The monomer–dimer gas on a three-dimensional net with coordination 4 and 5

The infinite net has sites A to E in each cell (r₁,r₂,r₃). The bonds are A–A(0,1,0), A–B, A–B(−1,0,0), A–E(0,0,−1), B–B(0,1,0), B–C, C–C(0,1,0), C–D, D–D(0,1,0), D–E, E–E(0,1,0) and their translates, where a bare letter means cell 0. Dimers cover bonds, no two sharing a site, with activity z = 1. Bound the pressure p = lim (ln Z)/N per site.

Bounds are rounded outwards (lower ones down, upper ones up). Gaps and percentages come from the printed numbers.

By Heilmann–Lieb the matching polynomial's roots are real, with squares x ≤ 4(5 − 1) = 16. So p is the mean of g(x) = ½ ln(1 + x), whose derivatives alternate in sign. By Godsil, ⟨xᵏ⟩ counts closed walks of length 2k on the tree of self-avoiding paths.

From A or B, the paths of 1, 2, … steps number 5, 19, 69, 233, 782, and the closed walks of 2, 4, … steps 5, 5² + 4×4 + 3 = 44, 5³ + 2×5×19 + 4×4² + 3² + 69 = 457, then 5136 and 60429.
From C or E, the paths of 1, 2, … steps number 4, 13, 45, 150, 512, and the closed walks of 2, 4, … steps 4, 4² + 4 + 3×3 = 29, 4³ + 2×4×13 + 4² + 3×3² + 45 = 256, then 2509 and 26308.
From D, the paths of 1, 2, … steps number 4, 12, 38, 122, 422, and the closed walks of 2, 4, … steps 4, 4² + 4×3 = 28, 4³ + 2×4×12 + 4×3² + 38 = 234, then 2148 and 20998.
With six rings of 4 bonds per cell, the mean first departs from that on the tree of all non-reversing paths at k = 4: 17486/5 − 8×6/5 = 17438/5.

For k = 0, 1, …, the moments mₖ = ⟨xᵏ⟩ begin 1, 22/5, 174/5, 332, 17438/5, 194472/5, 2259588/5, 27049408/5. The means of (16 − x)xᵏ begin 58/5, 178/5, 1124/5, 9122/5, 84536/5, 851964/5.

A Gauss, Radau or Lobatto rule replaces the spectrum by a few weighted nodes with the same moments up to order K, fixing none, one or both ends of x's range as nodes. The others are the roots of a polynomial that is orthogonal under the weight which vanishes at those ends. The rule integrates a Hermite interpolant of g, whose remainder has one sign, so rules with a node at 0 give lower bounds and the others upper bounds.
K = 1: Lobatto gives (29/40) g(0) + (11/40) g(16), so p ≥ 0.389.
   Gauss gives g(22/5), so p ≤ 0.844.
K = 2: Radau gives (193/435) g(0) + (242/435) g(87/11), so p ≥ 0.608.
   Radau gives 0.8971 g(89/29) + (193/1875) g(16) ≈ 0.6295 + 0.1458, so p ≤ 0.776.
K = 3: Lobatto gives 0.3726 g(0) + 0.5821 g(562/89) + 0.04527 g(16) ≈ 0 + 0.579 + 0.064, so p ≥ 0.643.
   Gauss, from the roots of 193x² − 2236x + 3122, gives 0.6670 g(1.624) + 0.3330 g(9.962) ≈ 0.322 + 0.399, so p ≤ 0.721.
K = 4: Radau, from the roots of 1561x² − 23699x + 69653, gives 0.28283 g(0) + 0.50335 g(3.985) + 0.21382 g(11.20) ≈ 0 + 0.404 + 0.267, so p ≥ 0.671.
   Radau, from the roots of 8377x² − 82251x + 90085, gives 0.5915 g(1.256) + 0.3870 g(8.563) + 0.02145 g(16) ≈ 0.241 + 0.437 + 0.030, so p ≤ 0.708.
K = 5: Lobatto, from the roots of 18017x² − 239714x + 590379, gives 0.2503 g(0) + 0.4710 g(3.263) + 0.2678 g(10.04) + 0.01085 g(16) ≈ 0 + 0.341 + 0.322 + 0.015, so p ≥ 0.678.
   Gauss, from the roots of 98501x³ − 1862124x² + 8643453x − 5931610, gives 0.4794 g(0.8272) + 0.3780 g(6.055) + 0.1426 g(12.02) ≈ 0.1445 + 0.3693 + 0.1830, so p ≤ 0.697.

Gaps are relative to the last row's midpoint, p ≈ 0.689, and some odd K are skipped.
K | p ≥ | p ≤ | gap/p
6 | 0.6846 | 0.6939 | 1.3%
7 | 0.6861 | 0.6910 | 0.71%
8 | 0.6877 | 0.6903 | 0.38%
10 | 0.68857 | 0.68930 | 0.11%
12 | 0.68880 | 0.68903 | 0.033%
14 | 0.688874 | 0.688940 | 0.0096%
These rules and 14 exact moments took 4 s. The Mayer series begins 11/5 − 87/10 + 166/3 − 8719/20 ≈ −387.1, with growing terms. Over a range of z, K = 8 gives:
z | p ≥ | p ≤
1/4 | 0.317866 | 0.317894
1/2 | 0.48288 | 0.48326
1 | 0.6877 | 0.6903
2 | 0.925 | 0.936
4 | 1.185 | 1.214
10 | 1.549 | 1.620

The covered share of the sites is ρ = ⟨zx/(1 + zx)⟩. Its derivatives in x alternate too, and the rules without the top node are Padé approximants. These are the first few.
ρ ≤ 22z/(5 + 22z) ≤ 0.8149
ρ ≥ 242z/(55 + 435z) ≥ 0.4938
ρ ≤ (4246z + 15610z²)/(965 + 11180z + 15610z²) ≤ 0.7155
ρ ≥ (34342z + 249764z²)/(7805 + 118495z + 348265z²) ≥ 0.5986
ρ ≤ (2167022z + 23827554z² + 29658050z³)/(492505 + 9310620z + 43217265z² + 29658050z³) ≤ 0.6732
K = 14 gives 0.64759 ≤ ρ ≤ 0.64811. The Bethe approximation, which ignores rings, gives p ≈ 0.6877, and that lies 0.17% of p below the lower bound.